BC₂¹⁶⁺ as an isosceles triangle: a lower bound from the local energy of a combination of Slater functions

An electron moves around these fixed nuclei, with positions (x, y, z) in bohr:
  1: charge 5 at (0, −0.01, 0)
  2: charge 6 at (0.18, 0, 0)
  3: charge 6 at (−0.18, 0, 0)
E is the ground-state energy. In atomic units, without the constant repulsion between the nuclei, H = −∇²/2 + V, where V is the sum over the nuclei of −(charge)/(distance from the nucleus). Write Δ for ∇².
A variational calculation with many Gaussians gives E ≈ −69.828 (computed). The task is to prove a lower bound without a basis set.

Terms that are alike share a coefficient, and are written as sums:
  Σ is over all the nuclei
  Σ_A is over nucleus 1
  Σ_B is over nuclei 2 and 3
  Σ_K is over the pairs (1, 2) and (1, 3), 0.18 apart
  Σ_L is over the pair (2, 3), 0.36 apart
  Σ_T is over the triple (1, 2, 3)
Inside a sum, a, b and d are the electron's distances from the first, second and third nucleus. So |∇a| = 1 and Δa = 2/a, and c = ∇a·∇b is the cosine of the angle between the directions to the two nuclei. Also r² = x² + y² + z².

For a positive function P, which may have cusps but no kink across a surface, the local energy of φ = P is
  W = Hφ/φ = V − ΔP/(2P).
For any state ψ, integration by parts gives ⟨ψ|H − W|ψ⟩ = ∫|∇ψ − ψ∇φ/φ|²/2 ≥ 0, so E ≥ inf W (Barta's inequality). If P is a linear combination of fixed functions, W ≥ a given bound is one linear constraint on the coefficients for each point, so the best bound comes from linear programs, and needs no integrals. Only a few constraints are active. Adding a multiple of f to P changes W at the rate ((V − W)f − Δf/2)/P. The sum of these rates, weighted by the active constraints' Lagrange multipliers, is the rate at which the best bound starts to change, so it gives the coefficient's sign. The exception is an f that outgrows P far away, as a negative coefficient would then make P negative. Limits are for ε → 0⁺. Where W diverges, the constraint is that its leading coefficient is not negative, and the rates are those of that coefficient. The rates use the printed coefficients. Multipliers and optimized values are only computed. The multipliers add up to 1, apart from those where W diverges, and negligible ones are left out. “Proved” means that P > 0 and W ≥ the bound were verified for all configurations by interval arithmetic on boxes, with 1/r as a coordinate far away, and with each pole bounded through its coefficient. Proved bounds are rounded down, and the gaps and their percentages come from the bounds and E as printed.

Far away, W tends to −k²/2 if P falls off as exp(−kr), so the bound can only approach E if k ≤ √(−2E) ≈ 11.8. Start with equal orbitals on all the nuclei, P = Σ(exp(−11a)). At a nucleus, W has a pole with coefficient 11/P minus the charge. For one nucleus of each kind:
  nucleus 1: P ≈ 1.275, coefficient 3.627
  nucleus 2: P ≈ 1.157, coefficient 3.507
No pole is negative, and E ≥ −88.1 is proved, which leaves a gap of 18 to the computed E. W is lowest at (0.09, 0.01, 0), 0.091 from nucleus 2, which is constraint (1).

Each new term comes from a scan of simple ones, with exponents and constants sized from the variational calculation. Every candidate in turn is added, with all the coefficients roughly optimized, and is set aside if that fails or makes them very large. One of the rest is picked by how close its bound comes to the computed E, with a penalty for a long formula. The other candidates shown are sampled afterwards, favouring those that gain, but leaving out any that beat it or nearly tie. Pairs of the candidates shown are tried too, though some may be skipped. A pair is kept only if it looks clearly better than those tried that include the term picked and have no tiny coefficient. The search also tries dropping a term that it added earlier. These tries are reported only when they are adopted.

Round 1. About 80 candidates are tried for a term βf, including these:
  f = Σ_K(exp(−11a)/(0.2 + b)), Δf = Σ_K((−22/(a(0.2 + b)) + 121/(0.2 + b) − 2/(b(0.2 + b)²) + 22c/(0.2 + b)² + 2/(0.2 + b)³) exp(−11a)).
  f = Σ_A(exp(−30a)), Δf = Σ_A((900 − 60/a) exp(−30a)).
  f = Σ_K(exp(−11a)/(0.5 + b)), Δf = Σ_K((−22/(a(0.5 + b)) + 121/(0.5 + b) − 2/(b(0.5 + b)²) + 22c/(0.5 + b)² + 2/(0.5 + b)³) exp(−11a)).
  f = Σ_K((a + b) exp(−5.5a − 5.5b)), Δf = Σ_K((2/a − 11(a + b)/a + 2/b − 11(a + b)/b − 22(1 + c) + 60.5(1 + c)(a + b)) exp(−5.5a − 5.5b)). It outgrows P far away, so β ≥ 0.
  f = Σ_T(exp(−3.7a − 3.7b − 3.7d)).
With all the coefficients optimized again:
  f | rate at (1) | best β | bound
  Σ_K(exp(−11a)/(0.2 + b)) | 90 | 0.091 | −85.3
  Σ_A(exp(−30a)) | −14 | −0.18 | −85.3
  Σ_K(exp(−11a)/(0.5 + b)) | 25 | 0.24 | −85.5
  Σ_K((a + b) exp(−5.5a − 5.5b)) | −5.4 | no gain (meaning under about 1% of what is left to gain)
  Σ_T(exp(−3.7a − 3.7b − 3.7d)) | 7.8 | 6.3 | −74.2
Keep Σ_T(exp(−3.7a − 3.7b − 3.7d)), so that P = Σ(exp(−11a)) + β Σ_T(exp(−3.7a − 3.7b − 3.7d)).
With β = 6, E ≥ −74.3 is proved, which leaves a gap of 4.5.
At the optimum, the active constraint is:
  (1) (0.17, −0.13, 0), 0.13 from nucleus 2: multiplier 1

Round 2. About 80 candidates are tried for a term γf, including these:
  f = Σ_L(exp(−5.5a − 5.5b)), Δf = Σ_L((−11/a − 11/b + 60.5(1 + c)) exp(−5.5a − 5.5b)).
  f = Σ_A(a² exp(−30a)), Δf = Σ_A((6 − 180a + 900a²) exp(−30a)).
  f = Σ_B(a² exp(−11a)), Δf = Σ_B((6 − 66a + 121a²) exp(−11a)). It outgrows P far away, so γ ≥ 0.
  f = Σ_K((a − b)² exp(−5.5a − 5.5b)), Δf = Σ_K((4(a − b)/a − 11(a − b)²/a − 4(a − b)/b − 11(a − b)²/b + 4(1 − c) + 60.5(1 + c)(a − b)²) exp(−5.5a − 5.5b)).
With all the coefficients optimized again:
  f | rate at (1) | best γ | bound
  Σ_L(exp(−5.5a − 5.5b)) | 0.51 | 3.7 | −72.5
  Σ_A(a² exp(−30a)) | −0.011 | −110 | −73.2
  Σ_B(a² exp(−11a)) | 0.0056 | no gain
  Σ_K((a − b)² exp(−5.5a − 5.5b)) | −0.10 | −12 | −72.7
Keep Σ_L(exp(−5.5a − 5.5b)), so that P = Σ(exp(−11a)) + β Σ_T(exp(−3.7a − 3.7b − 3.7d)) + γ Σ_L(exp(−5.5a − 5.5b)).
With γ = 3.7 and β = 4, E ≥ −72.6 is proved, which leaves a gap of 2.8.
At the optimum, the active constraints are:
  (1) (0.18, −0.15, 0), 0.15 from nucleus 2: multiplier 0.87
  (2) (0.05, −0.02, 0), 0.051 from nucleus 1: multiplier 0.13

Round 3. About 70 candidates are tried for a term δf, including these:
  f = Σ_L((a² − b²) exp(−20a) + (b² − a²) exp(−20b)), Δf = Σ_L((−120a + 40b²/a + 400a² − 400b² + 80bc) exp(−20a) + (40a²/b − 120b − 400a² + 80ac + 400b²) exp(−20b)).
  f = Σ_B(a² exp(−30a)), Δf = Σ_B((6 − 180a + 900a²) exp(−30a)).
  f = Σ_B(a² exp(−20a)), Δf = Σ_B((6 − 120a + 400a²) exp(−20a)).
  f = Σ_K(exp(−5.5a − 11b)), Δf = Σ_K((−11/a − 22/b + 151.25 + 121c) exp(−5.5a − 11b)).
  f = Σ_A(a exp(−30a)), Δf = Σ_A((2/a − 120 + 900a) exp(−30a)).
  f = Σ_K((b² − a²) exp(−20b)), Δf = Σ_K((40a²/b − 120b − 400a² + 80ac + 400b²) exp(−20b)).
With all the coefficients optimized again:
  f | rates at (1), (2) | weighted sum | best δ | bound
  Σ_L((a² − b²) exp(−20a) + (b² − a²) exp(−20b)) | 0.65, 0.65 | 0.65 | 1.3 | −71.64
  Σ_B(a² exp(−30a)) | 0.0037, −0.010 | 0.0019 | no gain
  Σ_B(a² exp(−20a)) | 0.091, −0.030 | 0.075 | 25 | −71.32
  Σ_K(exp(−5.5a − 11b)) | −2.0, 3.9 | −1.2 | −0.28 | −72.27
  Σ_A(a exp(−30a)) | −0.072, 1.2 | 0.093 | 0.72 | −72.42
  Σ_K((b² − a²) exp(−20b)) | 0.17, 0.15 | 0.17 | 3.2 | −71.95
Keep Σ_B(a² exp(−20a)), so that P = Σ(exp(−11a)) + β Σ_T(exp(−3.7a − 3.7b − 3.7d)) + γ Σ_L(exp(−5.5a − 5.5b)) + δ Σ_B(a² exp(−20a)).
With δ = 25, γ = 3.1 and β = 5, E ≥ −71.36 is proved, which leaves a gap of 1.5.
At the optimum, the active constraints are:
  (1) (0.19, −0.256, 0.002), 0.26 from nucleus 2: multiplier 0.93
  (2) (0.025, −0.038, 0), 0.038 from nucleus 1: multiplier 0.07

Round 4. So far k = 11. Try other values in P = Σ(exp(−ka)) + β Σ_T(exp(−ka/3 − kb/3 − kd/3)) + γ Σ_L(exp(−0.5ka − 0.5kb)) + δ Σ_B(a² exp(−20a)), with k/3 rounded up to two digits, optimizing the coefficients for each:
  k = 8.5: −87.35
  k = 9.4: −78.29
  k = 10: −74.07
  k = 11: −71.32
So k stays at 11.

Round 5. About 70 candidates are tried for a term ηf, including these:
  f = Σ_K((a² − b²) exp(−20a)), Δf = Σ_K((−120a + 40b²/a + 400a² − 400b² + 80bc) exp(−20a)).
  f = Σ_L(b² exp(−11a) + a² exp(−11b)), Δf = Σ_L((6 − 22b²/a + 121b² − 44bc) exp(−11a) + (6 − 22a²/b + 121a² − 44ac) exp(−11b)). It outgrows P far away, so η ≥ 0.
  f = Σ_K(exp(−2.2a − 8.8b)), Δf = Σ_K((−4.4/a − 17.6/b + 4.84(17 + 8c)) exp(−2.2a − 8.8b)).
  f = Σ_L(exp(−5.5a − 5.5b)/(a + b)), Δf = Σ_L((−11/(a(a + b)) − 11/(b(a + b)) + 60.5(1 + c)/(a + b) − 2/(a(a + b)²) − 2/(b(a + b)²) + 22(1 + c)/(a + b)² + 4(1 + c)/(a + b)³) exp(−5.5a − 5.5b)).
  f = Σ_K(a² exp(−11b)), Δf = Σ_K((6 − 22a²/b + 121a² − 44ac) exp(−11b)). It outgrows P far away, so η ≥ 0.
  f = Σ_B(exp(−20a)), Δf = Σ_B((400 − 40/a) exp(−20a)).
With all the coefficients optimized again:
  f | rates at (1), (2) | weighted sum | best η | bound
  Σ_K((a² − b²) exp(−20a)) | 0.056, −2.7 | −0.14 | −2.4 | −71.20
  Σ_L(b² exp(−11a) + a² exp(−11b)) | 0.63, −1.2 | 0.50 | 0.36 | −71.25
  Σ_K(exp(−2.2a − 8.8b)) | 0.072, −9.2 | −0.58 | −0.23 | −71.25
  Σ_L(exp(−5.5a − 5.5b)/(a + b)) | −1.9, −6.4 | −2.2 | −0.22 | −70.90
  Σ_K(a² exp(−11b)) | 0.59, −0.35 | 0.52 | 0.69 | −71.16
  Σ_B(exp(−20a)) | −2.2, −4.8 | −2.4 | −0.15 | −71.05
Keep Σ_L(exp(−5.5a − 5.5b)/(a + b)), so that P = Σ(exp(−11a)) + β Σ_T(exp(−3.7a − 3.7b − 3.7d)) + γ Σ_L(exp(−5.5a − 5.5b)) + δ Σ_B(a² exp(−20a)) + η Σ_L(exp(−5.5a − 5.5b)/(a + b)).
With η = −0.22, δ = 20, γ = 3.4 and β = 5.4, E ≥ −70.94 is proved, which leaves a gap of 1.1.
At the optimum, the active constraints are:
  (1) (0.19, −0.24, 0), 0.24 from nucleus 2: multiplier 0.47
  (2) (0.152, −0.068, 0), 0.074 from nucleus 2: multiplier 0.32
  (3) (0.05, −0.05, 0), 0.064 from nucleus 1: multiplier 0.21

Round 6. About 70 candidates are tried for a term ζf, including these:
  f = Σ_B(exp(−11a)/(0.2 + a)), Δf = Σ_B((−22/(a(0.2 + a)) + 121/(0.2 + a) − 2/(a(0.2 + a)²) + 22/(0.2 + a)² + 2/(0.2 + a)³) exp(−11a)).
  f = Σ_A(a exp(−11a)), Δf = Σ_A((2/a − 44 + 121a) exp(−11a)). It outgrows P far away, so ζ ≥ 0.
  f = Σ_K(exp(−5.5a − 5.5b)), Δf = Σ_K((−11/a − 11/b + 60.5(1 + c)) exp(−5.5a − 5.5b)).
  f = Σ_L((a − b)² exp(−5.5a − 5.5b)), Δf = Σ_L((4(a − b)/a − 11(a − b)²/a − 4(a − b)/b − 11(a − b)²/b + 4(1 − c) + 60.5(1 + c)(a − b)²) exp(−5.5a − 5.5b)).
With all the coefficients optimized again:
  f | rates at (1), (2), (3) | weighted sum | best ζ | bound
  Σ_B(exp(−11a)/(0.2 + a)) | −11, 24, −30 | −3.8 | −0.029 | −70.84
  Σ_A(a exp(−11a)) | 0.57, −0.38, −0.52 | 0.037 | no gain
  Σ_K(exp(−5.5a − 5.5b)) | −0.25, 0.67, 3.0 | 0.73 | 0.55 | −70.71
  Σ_L((a − b)² exp(−5.5a − 5.5b)) | 0.0032, 0.24, −0.19 | 0.038 | 31 | −70.37
Keep Σ_L((a − b)² exp(−5.5a − 5.5b)), so that P = Σ(exp(−11a)) + β Σ_T(exp(−3.7a − 3.7b − 3.7d)) + γ Σ_L(exp(−5.5a − 5.5b)) + δ Σ_B(a² exp(−20a)) + η Σ_L(exp(−5.5a − 5.5b)/(a + b)) + ζ Σ_L((a − b)² exp(−5.5a − 5.5b)).
With ζ = 30, η = −1.03, δ = 14, γ = 2.49 and β = 13.87, E ≥ −70.39 is proved, which leaves a gap of 0.56.
At the optimum, the active constraints are:
  (1) (0.133, −0.166, 0), 0.17 from nucleus 2: multiplier 0.65
  (2) (0, −0.08, 0), 0.070 from nucleus 1: multiplier 0.21
  (3) (0.135, 0.027, 0), 0.052 from nucleus 2: multiplier 0.14
  (4) (ε, −0.01, 0), on nucleus 1: the coefficient of 1/ε in W, multiplier 0.95

Round 7. About 70 candidates are tried for a term κf, including these:
  f = Σ_B(a³ exp(−11a)), Δf = Σ_B((12a − 88a² + 121a³) exp(−11a)). It outgrows P far away, so κ ≥ 0.
  f = y exp(−11√(0.1 + r²))/(0.1 + r²), Δf = (−55y/((0.1 + r²)√(0.1 + r²)) − 10y/(0.1 + r²)² + 121r²y/(0.1 + r²)² + 55r²y/((0.1 + r²)²√(0.1 + r²)) + 8r²y/(0.1 + r²)³) exp(−11√(0.1 + r²)).
  f = Σ_L(ab exp(−10a − 10b)), Δf = Σ_L((2a/b + 2b/a − 20a(2 + c) − 20b(2 + c) + 2c + 200ab(1 + c)) exp(−10a − 10b)).
  f = Σ_K(b exp(−11a)), Δf = Σ_K((2/b − 22b/a + 121b − 22c) exp(−11a)). It outgrows P far away, so κ ≥ 0.
  f = Σ_L(exp(−15a − 15b)), Δf = Σ_L((−30/a − 30/b + 450 + 450c) exp(−15a − 15b)).
  f = Σ_A(exp(−11a)), Δf = Σ_A((121 − 22/a) exp(−11a)).
With all the coefficients optimized again:
  f | rates at (1), (2), (3), (4) | weighted sum | best κ | bound
  Σ_B(a³ exp(−11a)) | −0.00049, −0.029, −0.063, −0.0016 | −0.017 | no gain
  y exp(−11√(0.1 + r²))/(0.1 + r²) | −0.68, −0.38, −0.0075, 0.0031 | −0.52 | −0.26 | −70.247
  Σ_L(ab exp(−10a − 10b)) | 0.0045, 0.0014, −0.023, −0.00090 | −0.00086 | −15 | −70.366
  Σ_K(b exp(−11a)) | 0.089, 1.8, −3.3, 0.44 | 0.39 | 0.49 | −70.254
  Σ_L(exp(−15a − 15b)) | −0.042, 0.014, 0.24, −0.0046 | 0.0049 | no gain
  Σ_A(exp(−11a)) | −1.0, 5.0, −5.5, 1.2 | 0.77 | 0.18 | −70.285
Keep y exp(−11√(0.1 + r²))/(0.1 + r²), so that P = Σ(exp(−11a)) + β Σ_T(exp(−3.7a − 3.7b − 3.7d)) + γ Σ_L(exp(−5.5a − 5.5b)) + δ Σ_B(a² exp(−20a)) + η Σ_L(exp(−5.5a − 5.5b)/(a + b)) + ζ Σ_L((a − b)² exp(−5.5a − 5.5b)) + κy exp(−11√(0.1 + r²))/(0.1 + r²).
With κ = −0.26, ζ = 31, η = −1.02, δ = 15, γ = 2.33 and β = 14.1, E ≥ −70.26 is proved, which leaves a gap of 0.43.

In all, P = Σ(exp(−11a)) + 14.1 Σ_T(exp(−3.7a − 3.7b − 3.7d)) + 2.33 Σ_L(exp(−5.5a − 5.5b)) + 15 Σ_B(a² exp(−20a)) − 1.02 Σ_L(exp(−5.5a − 5.5b)/(a + b)) + 31 Σ_L((a − b)² exp(−5.5a − 5.5b)) − 0.26y exp(−11√(0.1 + r²))/(0.1 + r²)
gives E ≥ −70.26. The gap is 0.62% of the binding energy, −E.